Which solvable potential comes closest to the cut-off Coulomb potential?

In the continuum in three dimensions, H = −½∇² + V(r) in atomic units, with V(r) = −1/(r + 20). With n radial nodes, bound the levels (n = 0, ℓ = 1), (n = 1, ℓ = 0), (n = 1, ℓ = 1) and (n = 2, ℓ = 0) by pointwise comparison with solvable potentials. Errors, in brackets, are relative to the binding energy.

Bounds are rounded outwards (lower ones down, upper ones up). Errors and the gap come from the printed numbers.

Let U be V plus the centrifugal term. If U − W ≥ c everywhere, min–max puts each level above c plus W's level, and U − W ≤ c puts it below. Each c is proved in interval arithmetic, for rounded parameters. Only some of the forms tried are listed. On each side the last is the best, leaving aside any that barely improves on a simpler one. Errors are measured from the middle of the node count's interval.

For n = 0, ℓ = 1, U = −1/(r + 20) + 1/r², and a validated node count gives −0.018847 < E < −0.018846.
- The Coulomb form, W = ½[s(s − 1)/r² − b/r], has the level ½[−b²/(2n + 2s)²]. With s = 2 and b = 0.445: W = 1/r² − 0.2225/r and U − W ≥ −0.01396, tightest at r ≈ 18. Adding ½[−(0.445/4)²] ≈ −0.00619 gives E ≥ −0.0202 (7.2%).
- The Pöschl–Teller form, W = ½[α²s(s − 1)/sinh²(αr) − α²b(b + 1) sech²(αr)], has the level ½[−α²(b − s − 2n)²] if b > s + 2n. With α = 0.044, s = 1.79 and b = 3.87: W = 0.0013688488/sinh²(0.044r) − 0.0182437992 sech²(0.044r) and U − W ≥ −0.014849, tightest at r ≈ 10 and 27. Adding ½[−(0.044·2.08)²] ≈ −0.004188 gives E ≥ −0.01904 (1.0%).
- From below, the search found no gain from moving s away from 2 in the Coulomb form.
- Kratzer, with s = 3.83 and b = 1.44: W = 5.41945/r² − 0.72/r and U − W ≤ 0.00005, tightest at r ≈ 18 and ∞. Adding ½[−(1.44/7.66)²] ≈ −0.01767 gives E ≤ −0.0176 (6.6%).
- Pöschl–Teller, with α = 0.025, s = 2 and b = 9.56: W = 0.000625/sinh²(0.025r) − 0.031548 sech²(0.025r) and U − W ≤ 0.00005, tightest at r ≈ 21 and ∞. Adding ½[−(0.025·7.56)²] ≈ −0.01786 gives E ≤ −0.0178 (5.6%).
- The trigonometric Rosen–Morse form, W = ½[s(s − 1)α²/sin²(αr) − bα cot(αr)], has the level ½[−b²/(2n + 2s)² + α²(n + s)²] inside a wall at π/α. With α = 0.035, s = 2.55 and b = 0.575: W = 0.00242090625/sin²(0.035r) − 0.0100625 cot(0.035r) and U − W ≤ −0.016317, tightest at r ≈ 11 and 27. Adding ½[0.08925² − (0.575/5.1)²] ≈ −0.0023729 gives E ≤ −0.01868 (0.88%).
The gap is 1.9%. This is how far the two best curves lie from U:
r | 7.9 | 13 | 21 | 30 | 42
probability inside r | 2% | 14% | 51% | 84% | 98%
Pöschl–Teller, below | 0.000352 | 0.000078 | 0.000091 | 0.000044 | 0.000869
trigonometric Rosen–Morse, above | 0.000527 | 0.000036 | 0.000058 | 0.000017 | 0.000673

For n = 1, ℓ = 0, U = −1/(r + 20), and a validated node count gives −0.016185 < E < −0.016184.
- Coulomb, with s = 1 and b = 0.445: W = −0.2225/r and U − W ≥ −0.01396, tightest at r ≈ 18. Adding ½[−(0.445/4)²] ≈ −0.00619 gives E ≥ −0.0202 (25%).
- Pöschl–Teller, with α = 0.046, s = 0.86 and b = 4.32: W = −0.0001273832/sinh²(0.046r) − 0.0243153792 sech²(0.046r) and U − W ≥ −0.01459, tightest at r ≈ 4.6 and 33. Adding ½[−(0.046·1.46)²] ≈ −0.002255 gives E ≥ −0.01685 (4.1%).
- The oscillator form, W = ½[s(s − 1)/r² + b²r²], has the level ½[b(4n + 2s + 1)]. With s = 1 and b = 0.00338: W = 0.0000057122r² and U − W ≤ −0.02507, tightest at r ≈ 32. Adding ½[0.00338·7] ≈ 0.01183 gives E ≤ −0.0132 (18%).
- Pöschl–Teller, with α = 0.02, s = 1 and b = 11.4: W = −0.028272 sech²(0.02r) and U − W ≤ 0.00015, tightest at r ≈ 28 and ∞. Adding ½[−(0.02·8.4)²] ≈ −0.01411 gives E ≤ −0.0139 (14%).
- Trigonometric Rosen–Morse, with α = 0.038, s = 1.63 and b = 0.44: W = 0.0007414218/sin²(0.038r) − 0.00836 cot(0.038r) and U − W ≤ −0.01691, tightest at r ≈ 6.0 and 36. Adding ½[0.09994² − (0.44/5.26)²] ≈ 0.001495 gives E ≤ −0.01541 (4.8%).

For n = 1, ℓ = 1, U = −1/(r + 20) + 1/r², and a validated node count gives −0.012897 < E < −0.012896.
- Coulomb, with s = 2 and b = 0.664: W = 1/r² − 0.332/r and U − W ≥ −0.00899, tightest at r ≈ 27. Adding ½[−(0.664/6)²] ≈ −0.00612 gives E ≥ −0.0152 (18%).
- Pöschl–Teller, with α = 0.032, s = 1.69 and b = 5.75: W = 0.0005970432/sinh²(0.032r) − 0.019872 sech²(0.032r) and U − W ≥ −0.011043, tightest at r ≈ 11 and 46. Adding ½[−(0.032·2.06)²] ≈ −0.002173 gives E ≥ −0.01322 (2.5%).
- Pöschl–Teller, with α = 0.016, s = 2 and b = 13.3: W = 0.000256/sinh²(0.016r) − 0.02434432 sech²(0.016r) and U − W ≤ 0.00002, tightest at r ≈ 38 and ∞. Adding ½[−(0.016·9.3)²] ≈ −0.01107 gives E ≤ −0.0110 (15%).
- Kratzer, with s = 4.33 and b = 1.61: W = 7.20945/r² − 0.805/r and U − W ≤ 0.00005, tightest at r ≈ 25 and ∞. Adding ½[−(1.61/10.66)²] ≈ −0.01141 gives E ≤ −0.0113 (12%).
- Trigonometric Rosen–Morse, with α = 0.022, s = 2.77 and b = 0.751: W = 0.0011865018/sin²(0.022r) − 0.008261 cot(0.022r) and U − W ≤ −0.011163, tightest at r ≈ 12 and 47. Adding ½[0.08294² − (0.751/7.54)²] ≈ −0.001521 gives E ≤ −0.01268 (1.7%).

For n = 2, ℓ = 0, U = −1/(r + 20), and a validated node count gives −0.011382 < E < −0.011381.
- Coulomb, with s = 1 and b = 0.66: W = −0.33/r and U − W ≥ −0.00906, tightest at r ≈ 27. Adding ½[−(0.66/6)²] ≈ −0.00605 gives E ≥ −0.0152 (34%).
- Pöschl–Teller, with α = 0.034, s = 0.81 and b = 6.33: W = −0.0000889542/sinh²(0.034r) − 0.0268185642 sech²(0.034r) and U − W ≥ −0.010929, tightest at r ≈ 4.9 and 52. Adding ½[−(0.034·1.52)²] ≈ −0.001335 gives E ≥ −0.01227 (7.8%).
- Kratzer, with s = 4.24 and b = 1.66: W = 6.8688/r² − 0.83/r and U − W ≤ 0.00005, tightest at r ≈ 28 and ∞. Adding ½[−(1.66/12.48)²] ≈ −0.008846 gives E ≤ −0.0087 (24%).
- Pöschl–Teller, with α = 0.013, s = 1 and b = 15.4: W = −0.02134132 sech²(0.013r) and U − W ≤ 0.00009, tightest at r ≈ 49 and ∞. Adding ½[−(0.013·10.4)²] ≈ −0.00914 gives E ≤ −0.0090 (21%).
- Trigonometric Rosen–Morse, with α = 0.022, s = 1.96 and b = 0.636: W = 0.0004553472/sin²(0.022r) − 0.006996 cot(0.022r) and U − W ≤ −0.011191, tightest at r ≈ 7.7 and 59. Adding ½[0.08712² − (0.636/7.92)²] ≈ 0.000571 gives E ≤ −0.01062 (6.7%).

By these comparisons, the step from (n = 0, ℓ = 1) up to (n = 1, ℓ = 0) is between 0.0018 and 0.0037, which proves their order.